The transverse-field Ising model on an 8-site fragment of the square lattice, at Γ = 3

With Pauli matrices on 8 sites, H = C − Γ Σ Xᵢ and C = Σ J ZᵢZⱼ over 9 bonds:
J = 1 on 1–2, 1–4, 2–3, 2–5, 3–6, 4–5, 5–6, 5–7, 7–8
Bound the lowest energy E₀.

Bounds are rounded outwards (lower ones down, upper ones up), and the values g(b) are rounded down before they are summed. Errors come from the printed bounds.

C is least, −9, in 2 configurations, such as {2,4,6,7} down. So −9 − 8×3 = −33 ≤ E₀ ≤ −24, the energy with every X = 1. Give each site half of its bonds' energy, of size at most ½Σ|J|. Xᵢ anticommutes with that, so E₀ ≥ −√(3² + 0.5²) − 5×√(3² + 1²) − √(3² + 1.5²) − √(3² + 2²) ≥ −25.813.

No off-diagonal element is positive, so E₀ ≥ min Hψ/ψ over configurations, for any ψ > 0 (Barta). Take ψ = r^(C/2) with r = 0.851. If flipping site i raises C by 2bᵢ, then Hψ/ψ = Σ g(bᵢ) with g(b) = −b/2 − 3×0.851ᵇ, which is at least −3.574 at b = 4, −3.349 at 3, −3.173 at 2, −3.053 at 1, −3 at 0, −3.026 at −1, −3.143 at −2, −3.368 at −3, −3.721 at −4. The worst configuration at each value of C:
C | configurations | down spins of the worst | Hψ/ψ
−9 | 2 | {2,4,6,7} | g(4) + g(3) + 5g(2) + g(1) ≥ −25.841
−7 | 4 | {1,3,5} | g(4) + g(3) + 4g(2) + g(0) + g(−1) ≥ −25.641
−5 | 14 | {2,4,6} | g(3) + 5g(2) + g(−1) + g(−2) ≥ −25.383
−3 | 42 | {1,5} | g(4) + 2g(2) + g(1) + 2g(0) + g(−1) + g(−2) ≥ −25.142
−1 | 66 | {2,4,5,6,7} | 2g(2) + 2g(1) + 3g(0) + g(−4) ≥ −25.173
1 | 66 | {1,3} | 2g(2) + g(1) + 2g(0) + g(−1) + g(−2) + g(−4) ≥ −25.289
3 | 42 | {1,2,4,5,6,7} | g(2) + g(1) + 2g(0) + g(−1) + 2g(−2) + g(−4) ≥ −25.259
5 | 14 | {1} | g(2) + g(0) + 2g(−1) + 3g(−2) + g(−4) ≥ −25.375
7 | 4 | {1…7} | g(1) + g(0) + 4g(−2) + g(−3) + g(−4) ≥ −25.714
9 | 2 | {} | g(−1) + 5g(−2) + g(−3) + g(−4) ≥ −25.83
So Barta's bound is E₀ ≥ −25.841.

The eigenvector certifies −24.78661 ≤ E₀ ≤ −24.78660. It has mean X ≈ 0.96, and weight ≈ 0.038 on the 2 minima of C. Optimized Barta and Rayleigh bounds, with sizes counted after symmetry, and errors from that upper end relative to the 0.7866 that it gains below −24:
  log ψ ∝ C (1 parameter): −25.835 (133%) and −24.772 (1.9%)
  a weight per bond (6 parameters): −25.751 (123%) and −24.772 (1.9%)
  + ZᵢZⱼ at distance 2 (13 parameters): −24.946 (20%) and −24.78605 (0.070%)
  + all ZᵢZⱼ (18 parameters): −24.841 (6.9%) and −24.78652 (0.010%)
  + any function of each bᵢ (21 parameters): −24.809 (2.8%) and −24.78658 (<0.01%)
Minimizing ⟨H⟩ subject only to ⟨O†O⟩ ≥ 0 needs no enumeration. It gives −24.809 (2.8%; 60 moments) with O spanned by 1 and single Paulis, −24.809 (2.8%; 101 moments) with bond ZZ too and −24.78684 (0.031%; 442 moments, 0.1 s) with all bond strings.

The two simple lower bounds at other fields, each retuned:
Γ | anticommutation ≥ | r | Barta ≥ | E₀ ≤
0.25 | −9.25 | 0.43 | −9.37 | −9.12
1 | −12.23 | 0.665 | −12.37 | −11.10
10 | −80.58 | 0.9514 | −80.58 | −80.22